Consistent marginals for the spin-(½, ½, ½, 1) Heisenberg chain with bond pattern J, J, J′, J′

Each cell n ∈ ℤ has spins aₙ, bₙ, cₙ and dₙ of lengths ½, ½, ½ and 1 (ħ = 1), and

H = Σₙ [−aₙ·bₙ − bₙ·cₙ + cₙ·dₙ + dₙ·aₙ₊₁].

Bound the ground-state energy per cell, e, by requiring a cluster's density matrix to look translation invariant.

Gaps and percentages come from the printed, rounded numbers, unless stated otherwise.

On the consecutive sites b₁, c₁, d₁, a₂, b₂, c₂, d₂ (written b₁…d₂), sharing each term equally among its copies gives

K = −a₂·b₂ − (1/2) (b₁·c₁ + b₂·c₂) + (1/2) (c₁·d₁ + c₂·d₂) + d₁·a₂,

whose translates add up to H. The lowest sectors of K begin at −2.2851 for total spin ½ (19 multiplets), −2.196 for 3/2 (24) and −1.611 for 5/2 (16). So e ≥ −2.2851 (bounds are verified and rounded outwards). Averaged over translations, the true state has the same reduced density matrix (marginal) on b₁c₁d₁ and b₂c₂d₂, and minimizing ⟨K⟩ under that condition raises the bound to −2.2317. To see what matters, each row below requires one more operator to have the same mean on all its copies in the cluster. Each was picked for its gain and simplicity, from up to 13 tried at that step.

operator | copies' means in the previous optimal density matrix | e ≥ | part of the full gain so far | lost if only this row is dropped (from unrounded values)
{bₙ·dₙ, dₙ·cₙ} (anticommutator) | 0.39, 1.69 | −2.2400 | 84% | 0.4%
cₙ·dₙ | −0.896, −0.963 | −2.2341 | 96% | 11%
bₙ·dₙ | −0.397, −0.421 | −2.2326 | 98% | 3%

The multipliers of these conditions add terms that cancel between translates. Rounded, they give the certificate

K′ = −a₂·b₂ − 0.5 b₁·c₁ − 0.5 b₂·c₂ + 0.84 c₁·d₁ + 0.16 c₂·d₂ + d₁·a₂ + 0.02 {b₁·d₁, d₁·c₁} − 0.02 {b₂·d₂, d₂·c₂} + 0.12 b₁·d₁ − 0.12 b₂·d₂.

The lowest sectors of K′ begin at −2.23482 for total spin ½, −2.229 for 3/2 and −2.139 for 5/2. So e ≥ −2.2349. The last row's −2.2326 uses the multipliers before rounding, and the full −2.2317 uses all the conditions, in separate certificates.

On a₁…d₂, equal shares give −2.3288, and equal marginals on a₁…d₁ and a₂…d₂ give −2.2300.

operator | copies' means in the previous optimal density matrix | e ≥ | part of the full gain so far | lost if only this row is dropped (from unrounded values)
{bₙ·dₙ, dₙ·cₙ} (anticommutator) | 0.31, 1.88 | −2.2744 | 55% | 0.8%
aₙ·bₙ | 0.24, 0.15 | −2.2400 | 90% | 26%
cₙ·dₙ | −0.896, −0.963 | −2.2341 | 96% | 7%
bₙ·dₙ | −0.397, −0.421 | −2.2326 | 97% | 3%
(aₙ·cₙ)(bₙ·dₙ) | −0.097, −0.076 | −2.2311 | 99% | 2%

Rounded, the multipliers of these conditions give

K″ = −0.08 a₁·b₁ − 0.92 a₂·b₂ − 0.5 b₁·c₁ − 0.5 b₂·c₂ + 0.86 c₁·d₁ + 0.14 c₂·d₂ + d₁·a₂ + 0.04 {b₁·d₁, d₁·c₁} − 0.04 {b₂·d₂, d₂·c₂} + 0.16 b₁·d₁ − 0.16 b₂·d₂ − 0.14 (a₁·c₁)(b₁·d₁) + 0.14 (a₂·c₂)(b₂·d₂).

The lowest sectors of K″ begin at −2.2366 for total spin 0, −2.2373 for 1 and −2.222 for 2. So e ≥ −2.2373. The last row's −2.2311 uses the multipliers before rounding, and the full −2.2300 uses all the conditions, in separate certificates.

Matrix-product states of bond dimension χ give e ≤ −2.214 (χ = 2), −2.22637 (χ = 4) and −2.22663 (χ = 8 to 32). The best product state found has −1.50000, so the correlation energy is about 0.72663. The table's three lower bounds impose no condition, equal means for the terms of H, and equal marginals. The gap from the third to −2.22663 is given relative to the correlation energy.

best cluster tried of each length | states | no condition | terms of H | marginals | gap | time
b₁…b₂ | 48 | −2.2348 | −2.2348 | −2.2348 | 1.1% | 0.08 s
a₁…b₂ | 96 | −2.272 | −2.2348 | −2.2348 | 1.1% | 0.08 s
b₁…d₂ | 288 | −2.2851 | −2.2348 | −2.2317 | 0.70% | 0.2 s
a₁…d₂ | 576 | −2.3288 | −2.2348 | −2.2300 | 0.46% | 0.3 s
a₁…a₃ | 1152 | −2.287 | −2.23421 | −2.2281 | 0.20% | 0.5 s
a₁…b₃ | 2304 | −2.255 | −2.2303 | −2.22728 | 0.089% | 1 s
a₁…c₃ | 4608 | −2.283 | −2.2303 | −2.22697 | 0.047% | 11 s

Hence −2.22697 ≤ e ≤ −2.22663. The lower bound comes from the marginals on a₁…c₃, by a separate certificate that is not printed. On a₁…c₃, operators outside H close 91% of the gap left at −2.2303.

uncertified mean | optimum on 7 spins | on 11 | trial state
aₙ·bₙ | 0.181 | 0.176 | 0.175
bₙ·cₙ | 0.181 | 0.176 | 0.175
cₙ·dₙ | −0.936 | −0.938 | −0.938
dₙ·aₙ₊₁ | −0.934 | −0.938 | −0.938
{bₙ·dₙ, dₙ·cₙ} | 0.546 | 0.508 | 0.504
bₙ·dₙ | −0.414 | −0.393 | −0.391

With coefficient g on O = cₙ·dₙ + dₙ·aₙ₊₁, equal marginals within a₁…c₃ and freshly optimized trial states with χ ≤ 16 give:

g | e ≥ | e ≤ | product state | gap | ⟨O⟩ at the optimum | in the trial state
0.25 | −0.8811 | −0.8793 | −0.7500 | 1.4% | −1.654 | −1.656
0.5 | −1.3112 | −1.3101 | −1.0000 | 0.35% | −1.772 | −1.775
1 | −2.22697 | −2.22663 | −1.50000 | 0.047% | −1.875 | −1.876
1.5 | −3.17746 | −3.17732 | −2.00000 | 0.012% | −1.922 | −1.922
2 | −4.145057 | −4.144994 | −2.500000 | 0.0038% | −1.947 | −1.947